Do the charges −1, −1.1 and 1.1 bind at masses 1, 0.9 and 0.1?

In the 3D continuum (ħ = 1), three particles with masses 1, 0.9 and 0.1 and charges −1, −1.1 and 1.1 have
H = p₁²/2 + 5p₂²/9 + 5p₃² + 1.1/r₁₂ − 1.1/r₁₃ − 1.21/r₂₃.
E is the bottom of the spectrum at zero total momentum.

Final and intermediate bounds are rounded outwards (lower ones down, upper ones up), with their coefficients rounded in the safe direction. Percentages come from the printed numbers.

1. The threshold. The atom 13 has reduced mass 1/11 and energy −0.055 and the atom 23 has reduced mass 0.09 and energy −0.0658845, so binding means E < −0.0658845.

2. One exponential. Any state's mean energy bounds E from above. Put r₁₂ = x + y, r₁₃ = x + z, r₂₃ = y + z, with volume r₁₂r₁₃r₂₃ dx dy dz. For the weight exp(−αx − βy − γz), let Π = αβγ. In units of 1/Π³, the overlap (the integral of 1) is 2(α + β + γ)(αβ + αγ + βγ) − 4Π, and the integral of 1/r₁₂ is 2α²β² + (α + β + γ)Π. By parts, ψ = e^(−F) has ⟨p²⟩ = ⟨∇²F⟩/2. Between two exponentials with exponents a, b and a′, b′ at a particle, its p² gives (a + b)(a′ + b′) − (ab′ + a′b)(1 − cos θ), with θ the angle there, and the integral of 1 − cos θ₁ is 4α²(β + γ). Take ψ = exp(−r₁₂/2 − 13r₂₃/2).
ψ² has (α, β, γ) = (1, 14, 13), Π = 182 and overlap 2·28·209 − 4·182 = 10976. 1/r₁₂ gives 2·14² + 5096 = 5488, 1/r₁₃ gives 2·13² + 5096 = 5434 and 1/r₂₃ gives 2·182² + 5096 = 71344.
Then p₁² gives (1/2)·5488 = 2744, p₂² gives (1/2)·5488 + (13/2)·71344 = 466480 and p₃² gives (13/2)·71344 = 463736. The kinetic energy is (1/2)·2744 + (5/9)·466480 + 5·463736 = 23212868/9 and the net attraction is −1.1·5488 + 1.1·5434 + 1.21·71344 = 86266.84.
Multiplying the exponents by λ gives ⟨H⟩ ≤ 234.99λ² − 7.8595λ. At λ ≈ 0.01672, E ≤ −7.8595²/(4·234.99) ≤ −0.06571. That is 0.26% above −0.0658845.

3. Two exponentials. Take ψ = φ + χ, with φ = exp(−9r₁₃ − 4r₂₃) and χ = exp(−r₁₂ − r₁₃ − 9r₂₃).
φ² has (α, β, γ) = (18, 8, 26), Π = 3744 and overlap 2·52·820 − 4·3744 = 70304. 1/r₁₂ gives 2·144² + 194688 = 236160, 1/r₁₃ gives 2·468² + 194688 = 632736 and 1/r₂₃ gives 2·208² + 194688 = 281216.
Then p₁² gives 9·632736 = 5694624, p₂² gives 4·281216 = 1124864 and p₃² gives 9·632736 + 4·281216 = 6819488. The kinetic energy is (1/2)·5694624 + (5/9)·1124864 + 5·6819488 = 338127088/9 and the net attraction is −1.1·236160 + 1.1·632736 + 1.21·281216 = 776504.96.
φχ has (α, β, γ) = (11, 14, 23), Π = 3542 and overlap 2·48·729 − 4·3542 = 55816. 1/r₁₂ gives 2·154² + 170016 = 217448, 1/r₁₃ gives 2·253² + 170016 = 298034 and 1/r₂₃ gives 2·322² + 170016 = 377384. The three 1 − cos θ give 17908, 26656 and 52900.
Then p₁² gives 18·55816 − 9·17908 = 843516, p₂² gives 40·55816 − 4·26656 = 2126016 and p₃² gives 130·55816 − 85·52900 = 2759580. The kinetic energy is (1/2)·843516 + (5/9)·2126016 + 5·2759580 = 15400778 and the net attraction is −1.1·217448 + 1.1·298034 + 1.21·377384 = 545279.24.
χ² has (α, β, γ) = (4, 20, 20), Π = 1600 and overlap 2·44·560 − 4·1600 = 42880. 1/r₁₂ gives 2·80² + 70400 = 83200, 1/r₁₃ gives 2·80² + 70400 = 83200 and 1/r₂₃ gives 2·400² + 70400 = 390400.
Then p₁² gives 83200 + 83200 = 166400, p₂² gives 83200 + 9·390400 = 3596800 and p₃² gives 83200 + 9·390400 = 3596800. The kinetic energy is (1/2)·166400 + (5/9)·3596800 + 5·3596800 = 180588800/9 and the net attraction is −1.1·83200 + 1.1·83200 + 1.21·390400 = 472384.
Relative to φ², the other two have the weights 2·(1872/1771)³ ≈ 2.362065 and (117/50)³ ≈ 12.81290. The sums are about 751562 for the norm, 331044000 for the kinetic energy and 8117100 for the attraction.
Multiplying the exponents by λ gives ⟨H⟩ ≤ 440.48λ² − 10.800λ. At λ ≈ 0.01226, E ≤ −10.800²/(4·440.48) = −729/11012 ≤ −0.06620.

Result: E ≤ −0.06620. The system is bound by at least 0.06620 − 0.0658845 ≥ 0.00031, or about 0.47% of the atom's binding energy, which step 2's state missed. A large basis gives −0.06943 (uncertified), so the proof finds about 8.7% of the binding.
Step 3's state has ⟨1/r₁₂⟩ ≤ 0.0297, ⟨1/r₁₃⟩ ≈ 0.0392 and ⟨1/r₂₃⟩ ≈ 0.101. So it stays below −0.0658845 while the coefficient of 1/r₁₂ is under 1.1 + 0.00031/0.0297 ≥ 1.110.

Second case. Three particles with masses 1, 0.9 and 0.1 and charges −1, −1.1 and 1.2 have
H = p₁²/2 + 5p₂²/9 + 5p₃² + 1.1/r₁₂ − 1.2/r₁₃ − 1.32/r₂₃.

1. The threshold. The atom 13 has reduced mass 1/11 and energy −18/275 and the atom 23 has reduced mass 0.09 and energy −0.078408, so binding means E < −0.078408. Far away, particle 1 feels −1/(10r), which guarantees some binding but not how much.

2. One exponential. Take ψ = exp(−r₁₂/2 − r₁₃/2 − 4r₂₃).
ψ² has (α, β, γ) = (2, 9, 9), Π = 162 and overlap 2·20·117 − 4·162 = 4032. 1/r₁₂ gives 2·18² + 3240 = 3888, 1/r₁₃ gives 2·18² + 3240 = 3888 and 1/r₂₃ gives 2·81² + 3240 = 16362.
Then p₁² gives (1/2)·3888 + (1/2)·3888 = 3888, p₂² gives (1/2)·3888 + 4·16362 = 67392 and p₃² gives (1/2)·3888 + 4·16362 = 67392. The kinetic energy is (1/2)·3888 + (5/9)·67392 + 5·67392 = 376344 and the net attraction is −1.1·3888 + 1.2·3888 + 1.32·16362 = 21986.64.
Multiplying the exponents by λ gives ⟨H⟩ ≤ 93.340λ² − 5.4530λ. At λ ≈ 0.02921, E ≤ −5.4530²/(4·93.340) ≤ −0.07964. That is 1.6% below −0.078408.

3. Two exponentials. Take ψ = φ + 0.8χ, with φ = exp(−r₁₂ − 2r₁₃ − 9r₂₃) and χ = exp(−r₁₂ − 9r₁₃ − 3r₂₃).
φ² has (α, β, γ) = (6, 20, 22), Π = 2640 and overlap 2·48·692 − 4·2640 = 55872. 1/r₁₂ gives 2·120² + 126720 = 155520, 1/r₁₃ gives 2·132² + 126720 = 161568 and 1/r₂₃ gives 2·440² + 126720 = 513920.
Then p₁² gives 155520 + 2·161568 = 478656, p₂² gives 155520 + 9·513920 = 4780800 and p₃² gives 2·161568 + 9·513920 = 4948416. The kinetic energy is (1/2)·478656 + (5/9)·4780800 + 5·4948416 = 27637408 and the net attraction is −1.1·155520 + 1.2·161568 + 1.32·513920 = 701184.
φχ has (α, β, γ) = (13, 14, 23), Π = 4186 and overlap 2·50·803 − 4·4186 = 63556. 1/r₁₂ gives 2·182² + 209300 = 275548, 1/r₁₃ gives 2·299² + 209300 = 388102 and 1/r₂₃ gives 2·322² + 209300 = 416668. The three 1 − cos θ give 25012, 28224 and 57132.
Then p₁² gives 30·63556 − 11·25012 = 1631548, p₂² gives 40·63556 − 12·28224 = 2203552 and p₃² gives 132·63556 − 87·57132 = 3418908. The kinetic energy is (1/2)·1631548 + (5/9)·2203552 + 5·3418908 = 172210586/9 and the net attraction is −1.1·275548 + 1.2·388102 + 1.32·416668 = 712621.36.
χ² has (α, β, γ) = (20, 8, 24), Π = 3840 and overlap 2·52·832 − 4·3840 = 71168. 1/r₁₂ gives 2·160² + 199680 = 250880, 1/r₁₃ gives 2·480² + 199680 = 660480 and 1/r₂₃ gives 2·192² + 199680 = 273408.
Then p₁² gives 250880 + 9·660480 = 6195200, p₂² gives 250880 + 3·273408 = 1071104 and p₃² gives 9·660480 + 3·273408 = 6764544. The kinetic energy is (1/2)·6195200 + (5/9)·1071104 + 5·6764544 = 337638400/9 and the net attraction is −1.1·250880 + 1.2·660480 + 1.32·273408 = 877506.56.
Relative to φ², the other two have the weights 1.6·(1320/2093)³ ≈ 0.4013600 and 0.64·(11/16)³ ≈ 0.2079688. The sums are about 96181.6 for the norm, 43119300 for the kinetic energy and 1169700 for the attraction.
Multiplying the exponents by λ gives ⟨H⟩ ≤ 448.32λ² − 12.161λ. At λ ≈ 0.01356, E ≤ −12.161²/(4·448.32) ≤ −0.08246.

Result: E ≤ −0.08246. The system is bound by at least 0.08246 − 0.078408 ≥ 0.00405, or about 5.2% of the atom's binding energy. A large basis gives −0.08752 (uncertified), so the proof finds about 44% of the binding.
Step 3's state has ⟨1/r₁₂⟩ ≤ 0.0449, ⟨1/r₁₃⟩ ≈ 0.0641 and ⟨1/r₂₃⟩ ≈ 0.104. So it stays below −0.078408 while the coefficient of 1/r₁₂ is under 1.1 + 0.00405/0.0449 ≥ 1.190.